Is there a complete gap above band 1 of a centred rectangular lattice with plane group cm?

An atom in the infinite continuum has H = −∇² + V with

V = cos x cos y − 0.6 cos x sin y + 0.6 sin 2y.

The coordinates are the phases bᵢ·r of the conventional cell's reciprocal basis, so ∇² = ∂x² + 0.75∂y², with energies in units of ħ²b₁²/2m. Reciprocal vectors G = (h, j) have integer entries with h + j even, and |G|² = h² + 0.75j². Bound Δ = min E₂(k) − max E₁(k), over the whole Brillouin zone of the primitive cell.

Bounds are rounded outwards (lower ones down, upper ones up), and squared distances are rounded up. Percentages and bounds on Δ come from the printed numbers, unless marked “before rounding” or “by slope”.

Term by term V ≥ −(1×1 + 0.6×1 + 0.6×1) = −2.2, and subdividing the cell proves V ≥ v = −1.75. Treated as separate oscillators (uncertified), the wells give Δ ≈ 1.5.

well at (in units of π) | per primitive cell | V | curvatures κ | quanta √(2κ) | lowest level
(0, 0.78) | 1 | −1.74 | 1.15, 2.64 | 1.52, 2.30 | 0.17

Symmetry and time reversal leave 1/4 of the zone, a quadrilateral with corners Γ = (0, 0), (0, 1), (7/8, 0) and (1/8, 1), where |k|² ≤ 49/64. Plane waves up to a cutoff give upper bounds. On the rest H(k) ≥ d(G) = (|G| − |k|max)² − 1.75. If every d exceeds 1.5, subtracting Σ V|G⟩⟨G|V/(d − 1.5) over them (Schur) gives a lower matrix, whose levels below 1.5 are lower bounds at every k. Where a coarse search puts the edges, the two matrices give:

G² up to | waves | least d | E₁ at (0, 1) | E₂ at (1/2, 1/2)
4 | 9 | (√7 − 0.875)² − 1.75 ≈ 1.4 | ≤ 0.034, no lower bound | ≤ 0.643, no lower bound
12 | 23 | (√15.75 − 0.875)² − 1.75 ≈ 7.8 | [−0.02128, −0.02074] | [0.61091, 0.61128]
27 | 47 | (√27.75 − 0.875)² − 1.75 ≈ 17.5 | [−0.021101, −0.021099] | [0.611052, 0.611054]

With 47 waves, the symmetry points and corners show that Δ ≤ 0.612 + 0.022 = 0.634:

k | levels for V = 0 | E₁ | E₂
Γ | 0, 7/4 (×4) | [−0.299, −0.298] | [1.350, 1.351]
(1/2, 1/2) | 7/16 (×2) | [−0.136, −0.135] | [0.611, 0.612]
(0, 1) | 3/4 (×2) | [−0.022, −0.021] | [0.884, 0.885]
(7/8, 0) | 0.77 (×3) | [−0.029, −0.028] | [0.827, 0.828]

In between, use that H(k) − |k|² is affine in k. Cut the domain into six cells and freeze the lowest state of each centre. Its energy is at least E₁ and convex in k, so the corners prove E₁ ≤ 0.125, as the worst cell keeps the better bound that the same test gave on a larger cell, from which it was cut:

corners | top Ritz value there | bound kept from a larger cell
Γ, (0, 1), (1/16, 1/2) | −0.202, 0.216, −0.178 | 0.125 on Γ, (0, 1), (1/8, 1)
Γ, (7/16, 0), (1/2, 1/2) | −0.239, −0.165, 0.005 | –
Γ, (1/2, 1/2), (1/16, 1/2) | −0.239, 0.005, −0.164 | –
(1/16, 1/2), (0, 1), (1/8, 1) | −0.058, 0.027, 0.022 | –
(1/16, 1/2), (1/2, 1/2), (1/8, 1) | −0.109, −0.067, 0.094 | –
(7/16, 0), (7/8, 0), (1/2, 1/2) | −0.113, 0.088, −0.062 | –

For E₂, cut the domain afresh, and in each cell add to the lower matrix a large multiple of the projector on the centre's lowest state. That has rank one, so the least eigenvalue μ is still at most E₂. For any point c, μ − |k − c|² is concave in k, so its least value at the corners bounds the whole cell. With rounded entries this gives E₂ ≥ 0.518, as the worst cell keeps the better bound that the same test gave on a larger cell, from which it was cut:

corners | μ there | c | squared distance to c | least difference | bound kept from a larger cell
Γ, (0, 1), (1/8, 1) | 1.346, 0.816, 0.770 | (0.11, 0.88) | 0.593, 0.023, 0.012 | 0.753 | –
Γ, (7/16, 0), (1/4, 1/4) | 1.331, 0.806, 0.888 | (0.44, 0) | 0.194, 0.001, 0.083 | 0.805 | –
Γ, (1/2, 1/2), (1/16, 1/2) | 1.331, 0.477, 0.978 | (1/2, 1/2) | 0.438, 0, 0.192 | 0.477 | 0.518 on Γ, (1/2, 1/2), (1/8, 1)
(1/16, 1/2), (1/2, 1/2), (1/8, 1) | 0.912, 0.578, 0.804 | (0.44, 0.58) | 0.148, 0.009, 0.232 | 0.569 | –
(1/4, 1/4), (7/16, 0), (1/2, 1/2) | 0.877, 0.826, 0.538 | (1/2, 1/2) | 0.110, 0.192, 0 | 0.538 | –
(7/16, 0), (7/8, 0), (1/2, 1/2) | 0.782, 0.727, 0.595 | (0.61, 0.35) | 0.122, 0.163, 0.029 | 0.564 | –

Conversely, E₁ ≥ −0.02110049 at (0, 1) and E₂ ≤ 0.61105331 at (1/2, 1/2), so Δ ≤ 0.63215380. The slack is the distance to that, as a share of its size. Now bisect the worst cell repeatedly, each half keeping its parent's bound if that is better. Here the corner values and distances aren't rounded. For comparison, the last column uses only that √(E + 1.75) has slope at most 1 in k, with at least as many cells.

cells | max E₁ ≤ | min E₂ ≥ | Δ ≥ | slack | time | Δ ≥, by slope
2 + 2 | 0.274 | 0.309 | 0.035 | 94% | 7 ms | −2.540
6 + 6 | 0.125 | 0.518 | 0.393 | 38% | 28 ms | −1.317
24 + 24 | −0.005 | 0.605 | 0.610 | 3.5% | 0.1 s | −0.173
100 + 100 | −0.02109993 | 0.61105294 | 0.63215287 | 0.00015% | 0.5 s | 0.355

So 0.63215287 ≤ Δ ≤ 0.63215380, and the gap is complete. Before rounding, the cutoff's uncertainty in the two levels behind the upper bound makes up 94% of this interval. Discarding the cells whose bounds rule them out puts the maximum within 0.0054 of (0, 1) and the minimum within 0.0035 of (1/2, 1/2), up to symmetry, so the gap is indirect. The oscillator estimate is about 2.4 times the gap.

The same proof at other depths gives:

V scaled by | max E₁ | min E₂ | Δ
0.25 | [0.614, 0.615] | [0.503, 0.504] | [−0.112, −0.110]
0.5 | [0.423, 0.424] | [0.556, 0.557] | [0.132, 0.134]
0.75 | [0.208, 0.209] | [0.590, 0.593] | [0.381, 0.385]
1 | [−0.02110049, −0.02109993] | [0.61105294, 0.61105331] | [0.63215287, 0.63215380]

The gap opens between 0.25 and 0.5 times this depth.